How low can the lattice energy of rigid-ion Cs₂MoS₄ be, over all crystal structures?

Ions are modelled as classical hard spheres with central point charges: Cs⁺ of radius 1.7 Å, Mo⁶⁺ of radius 0.45 Å and S²⁻ of radius 1.85 Å. Two ions that don't overlap have the energy Z_i Z_j/r, with r in Å, so the unit is e²/(4πε₀ Å), about 14.4 eV. The radii only define a model, which needn't reproduce a real compound. Bound E₀, the infimum of the Ewald energy per formula unit over all periodic arrangements with the composition Cs₂MoS₄, at any density and with any cell.

Bounds are rounded outwards (lower ones down, upper ones up), and the separate crystals' energies up. Gaps come from the printed bounds, as does the final percentage saved, which is rounded up.

Onsager spreads each charge over its ion's surface. By Newton's theorem no pair energy changes, and the total with the self-energies Z²/(2R) is a nonnegative field energy. So E₀ ≥ −(2/1.7 + 36/0.45 + 16/1.85)/2 ≈ −(1.1765 + 80 + 8.6486)/2 ≥ −45.0. Shells of like sign may overlap, since that only lowers their repulsion. So the cations' shells can grow by δ if the anions' shrink by δ. The best δ solves 2/(1.7 + δ)² + 36/(0.45 + δ)² = 16/(1.85 − δ)², and δ = 0.93 gives E₀ ≥ −(2/2.63 + 36/1.38 + 16/0.92)/2 ≈ −(0.7605 + 26.087 + 17.3913)/2 ≥ −22.12.

The contact distances are Cs–Cs 3.4, Cs–Mo 2.15, Cs–S 3.55, Mo–Mo 0.9, Mo–S 2.3, S–S 3.7, and the radius ratios are 0.92 and 0.24. Each structure type (or its antitype) below has its free parameters tuned within a range and is shrunk until ions touch. Only the nearest shells are listed.
type | S around Cs | S around Mo | touching, to 0.5% | volume (Å³) | E, at most
K₂NiF₄ (c/a = 2.94) | 1 at 3.56, 4 at 3.93 | 2 at 2.30, 4 at 2.90 | Cs–S, Mo–S, S–S | 286 | −15.07
spinel | 6 at 3.55, 6 at 5.68 | 4 at 2.54, 12 at 5.49 | Cs–S | 298 | −14.21
The first is I4/mmm with a = 5.799 and c/a = 2.938, Cs at (0, 0, 0.344), Mo at (0, 0, 0), S at (0, 1/2, 0) and (0, 0, 0.135). Separate crystals, Cs₂S (fluorite type, −1.419) + MoS₃ (ReO₃ type, −13.689), give −15.10, which is lower.
The K₂NiF₄ type lies 7.05 above the better smearing bound. Overlapping shells account (from unrounded values) for under 0.1% (Cs–Cs), and field energy for the rest.

More generally, replace each pair energy by a smooth h_ij(r) that is no larger beyond contact. If the matrix of Fourier transforms ĥ_ij(k) is positive semidefinite, the sum of h over all pairs and self-pairs is a sum of squares over k, so E₀ ≥ −[2h_CsCs(0) + h_MoMo(0) + 4h_SS(0)]/2. A semidefinite program takes h_ij as a Gaussian-smoothed pair energy plus a polynomial in r² times a Gaussian, and interval arithmetic verifies it. Its dual is the relaxed optimum, a set of neighbour shells (uncertified, and counted only above 0.02 neighbours) that no crystal need have. Gaps are relative to the best lattice energy found.
method | S touching Cs | S touching Mo | h_CsCs(0), h_MoMo(0), h_SS(0) | lower bound | gap | seconds (per Gaussian width)
ionic radii | – | – | 0.588, 80.000, 2.162 | −45.0 | 198% | –
shifted radii | – | – | 0.380, 26.087, 4.348 | −22.12 | 46% | –
degree 3 | 0 | 6.97 | 0.370, 17.809, 4.323 | −17.93 | 19% | 0.6
degree 7 | 1.01 | 6.43 | 0.313, 18.158, 4.057 | −17.51 | 16% | 1.1
degree 15 | 1.01 | 6.36 | 0.309, 18.060, 4.062 | −17.47 | 16% | 3.5
degree 23 | 1.01 | 6.36 | 0.309, 18.057, 4.062 | −17.47 | 16% | 5.6
So −17.47 ≤ E₀ ≤ −15.10.

nearest shells | relaxed optimum | K₂NiF₄ type
Cs around Cs | 6.62 at 8.48, 50.6 at 11.28 | 4 at 5.20, 1 at 5.32
Mo around Cs | 0.94 at 5.80, 0.16 at 7.14 | 4 at 4.89, 1 at 5.86
S around Cs | 1.01 at 3.55, 3.32 at 6.30 | 1 at 3.56, 4 at 3.93
Mo around Mo | 6.85 at 4.62, 8.15 at 5.77 | 4 at 5.80, 4 at 8.20
S around Mo | 6.36 at 2.30, 30.6 at 5.06 | 2 at 2.30, 4 at 2.90
S around S | 12 at 3.70, 15.6 at 5.76 | 4 at 3.70, 2 at 4.10
Without the hard cores between like charges, the bound falls to −19.84, and the optimum has S–S pairs at 2.44.

So forming Cs₂MoS₄ from the separate crystals above can save at most 16% of their lattice energy.